A two-dimensional donor with Rashba and Dresselhaus couplings, in a Zeeman field

In effective atomic units, H = ½p² + 1.75σ_xp_y − 1.25σ_yp_x − σ_z − 1/r, with Pauli matrices σ. The Rashba and Dresselhaus constants are 1.5 and 0.25, with x along [110]. Enclose E, the lowest level with J_z = L_z + σ_z/2 ≡ −1/2 mod 2, in the 2D continuum.

Bounds, including intermediate ones, are rounded outwards (lower ones down, upper ones up). Gaps and percentages come from the printed numbers.

Without the attraction, H₀ has the lowest band ½p² − √((1.75p_y)² + (1.25p_x)² + 1²). At its minimum the spin makes an angle with the field whose cosine is 16/49, and the energy is E₀ = −1.75²/2 − 1²/6.125 ≈ −1.69452.

Absorbing the coupling into a matrix gauge field costs at most (1.5625 + 3.0625)/2, so the diamagnetic inequality gives E ≥ −2 − 2.3125 − 1 = −5.3125. Giving 0.265p² to the attraction puts its lowest level in this sector, n = 1/2, at −2/0.53. Then the band of H₀ − 0.265p² starts at −1.75²/0.94 − 0.47·1²/6.125 ≥ −3.335. Together, E ≥ −7.109. From above, the trial function e^(−λr) with n, m, spin = 1/2, 0, ↓ has ⟨H⟩ = 0.5λ² − 2λ + 1, and λ = 2 gives E ≤ −1.

To prove E ≥ ε, show that H − ε has no negative eigenvalue. For a share t of the kinetic energy, write H − ε = [t(p² + λ²)/2 − 1/r] + W. The bracket is diagonal in the Sturmians, which are Coulomb functions with the common exponent λ and ⟨1/r⟩ = 1. Its entries are tλn − 1, with n = radial nodes + |m| + ½, so only the first few are negative. If W ≥ 0, then W ≥ WP(PWP)⁻¹PW for any projector P (Aronszajn), and with P on a few Sturmians that leaves a finite matrix. For one function φ, with w = ⟨s, Wφ⟩ on each Sturmian s, the determinant changes sign, so that one negative eigenvalue is lifted, if ⟨φ, Wφ⟩ + Σw²/(tλn − 1) < 0. Sturmians left out of a table have w = 0.

Take t = 0.39, λ = 3 and ε = −4.37. Then the band of H₀ − 0.195p² starts at −1.75²/1.22 − 0.61·1²/6.125 ≥ −2.60984. That is at least ε + tλ²/2 = −2.615, so W ≥ 0. For the single Sturmian φ with n, m, spin = 1/2, 0, ↓,
  Wφ = [0.915/r − 0.13 + 1.75σ_xp_y − 1.25σ_yp_x − σ_z]φ.
The table has each operator's element between s and φ at λ = 1. By scaling, w is their sum with the weights −0.13/3 ≈ −0.043333, 1.75, −1.25 and −1/3 ≈ −0.33333, plus 0.915 for s = φ.
s (n, m, spin) | overlap | σ_xp_y | σ_yp_x | σ_z | w | tλn − 1 | w²/(tλn − 1)
1/2, 0, ↓ | 1/2 | 0 | 0 | −1/2 | 1.060 | −0.415 | −2.707
3/2, 0, ↓ | −1/2 | 0 | 0 | 1/2 | −0.1450 | 0.755 | 0.02785
3/2, 1, ↑ | 0 | √2/4 | √2/4 | 0 | 0.1768 | 0.755 | 0.04140
3/2, −1, ↑ | 0 | −√2/4 | √2/4 | 0 | −1.061 | 0.755 | 1.491
The last column and ⟨φ, Wφ⟩ = 1.060 add up to −0.087 < 0. That lifts the bracket's only negative entry, so E ≥ −4.37.

A mixture φ = Σ c·s does better, at t = 0.43, λ = 2 and ε = −3.81. Then the band of H₀ − 0.215p² starts at −1.75²/1.14 − 0.57·1²/6.125 ≥ −2.77947. That covers ε + tλ²/2 = −2.95. With ⟨X⟩ for ⟨s, Xφ⟩ at λ = 2,
  w = ⟨s, Wφ⟩ = 1.14·n·c + 1.81⟨1⟩ + 1.75⟨σ_xp_y⟩ − 1.25⟨σ_yp_x⟩ − ⟨σ_z⟩.
s (n, m, spin) | c | ⟨1⟩ | ⟨σ_xp_y⟩ | ⟨σ_yp_x⟩ | ⟨σ_z⟩ | w | tλn − 1 | w²/(tλn − 1)
1/2, 0, ↓ | 15 | 3.000 | −2.475 | 1.768 | −3.000 | 10.44 | −0.57 | −191.2
3/2, 0, ↓ | 3 | −1.500 | −0.6124 | 0.6124 | 1.500 | −0.9222 | 0.29 | 2.933
3/2, 1, ↑ | −1 | −0.75000 | 5.3033 | 5.3033 | −0.75000 | 0.3342 | 0.29 | 0.39
3/2, −1, ↑ | 6 | 4.067 | −5.303 | 5.303 | 4.067 | −2.355 | 0.29 | 19.12
5/2, 0, ↓ | 0 | −1.500 | 2.475 | −1.768 | 1.500 | 2.326 | 1.15 | 4.705
5/2, 1, ↑ | 0 | 0.4330 | 1.837 | 1.837 | 0.4330 | 1.269 | 1.15 | 1.400
5/2, −1, ↑ | 1 | −1.348 | −1.837 | 1.837 | −1.348 | −3.753 | 1.15 | 12.25
5/2, 2, ↓ | 0 | 0 | −0.8660 | 0.8660 | 0 | −2.598 | 1.15 | 5.869
5/2, −2, ↓ | 0 | 0 | −5.196 | −5.196 | 0 | −2.598 | 1.15 | 5.869
7/2, 0, ↓ | 0 | 0 | 0.6124 | −0.6124 | 0 | 1.837 | 2.01 | 1.679
7/2, −1, ↑ | 0 | −0.7071 | 0 | 0 | −0.7071 | −0.5728 | 2.01 | 0.16
7/2, −2, ↓ | 0 | 0 | −1.118 | −1.118 | 0 | −0.5590 | 2.01 | 0.16
Here Σ cw = 135.6 and the last column sums to −136.7. Their total is negative, so E ≥ −3.81.

Now P takes all Sturmians with n ≤ N. The upper bound is Rayleigh–Ritz's in the same shells, with its own λ, and both are checked in interval arithmetic.
N | functions | λ | t | lower | upper | gap/binding | seconds, given λ
1/2 | 1 | 2.9 | 0.4 | −4.34 | −1.0 | 1.7 | 0.009
3/2 | 4 | 2.5 | 0.38 | −3.82 | −3.44 | 0.19 | 0.009
5/2 | 9 | 2.5 | 0.36 | −3.670 | −3.606 | 0.033 | 0.009
9/2 | 25 | 2.5 | 0.36 | −3.64555 | −3.64416 | 7.1e-4 | 0.01
13/2 | 49 | 2.5 | 0.36 | −3.645052 | −3.645020 | 1.6e-5 | 0.01
19/2 | 100 | 2.5 | 0.36 | −3.645041305 | −3.645041229 | 3.9e-8 | 0.02
With E₀ = −2657/1568, the binding energy obeys 1.950525922 ≤ E₀ − E ≤ 1.950525999, and relative gaps use its lower end. The earlier lower bounds fall short of the best upper one by 85% (diamagnetic inequality), 178% (shared kinetic energy), 37% (one-function projection) and 8.5% (mixture).

Perturbation theory from −2 adds 1 at first order, and −2.3125 (|m| = 1) at second order. Its total, −3.313, is above the best upper bound by 17% of the binding energy.

Keeping only the lowest angular momenta, at N = 13/2 and the same λ, with t searched afresh:
max abs(m) | its weight in ψ at N = 19/2 (uncertified) | lower | upper
0 | 0.5504 | −4.29 | −0.9
1 | 0.4286 | −3.711 | −3.573
2 | 0.0167 | −3.6510 | −3.631
3 | 0.0041 | −3.64557 | −3.64433
4 | 1.5e-4 | −3.645087 | −3.64490

The best Ritz function's moments (uncertified), with the first trial's in brackets, are ⟨1/r⟩ ≈ 3.79 (4.00), ⟨r⟩ ≈ 0.521 (0.500), ⟨σ_xp_y⟩ ≈ −1.65 (0), ⟨σ_yp_x⟩ ≈ 0.713 (0) and ⟨σ_z⟩ ≈ −0.135 (−1.00).

Other levels, bounded the same way:
sector | level | lower | upper | level − E ≥ | ≤
J_z ≡ 1/2 mod 2 | 1 | −4.4529 | −4.4528 | −0.8079 | −0.8077

The sector's lowest level of H + gσ_z is concave in g, and its slope is the mean ⟨σ_z⟩. So the chords between lower bounds at ±g and E ≤ −3.645041229 enclose that mean.
g | lower at g | lower at −g | mean ≥ | ≤
0.3 | −3.699555440 | −3.619374214 | −0.182 | −0.085
0.03 | −3.649221128 | −3.641150350 | −0.1394 | −0.1296
0.003 | −3.645446314 | −3.644639184 | −0.1351 | −0.1340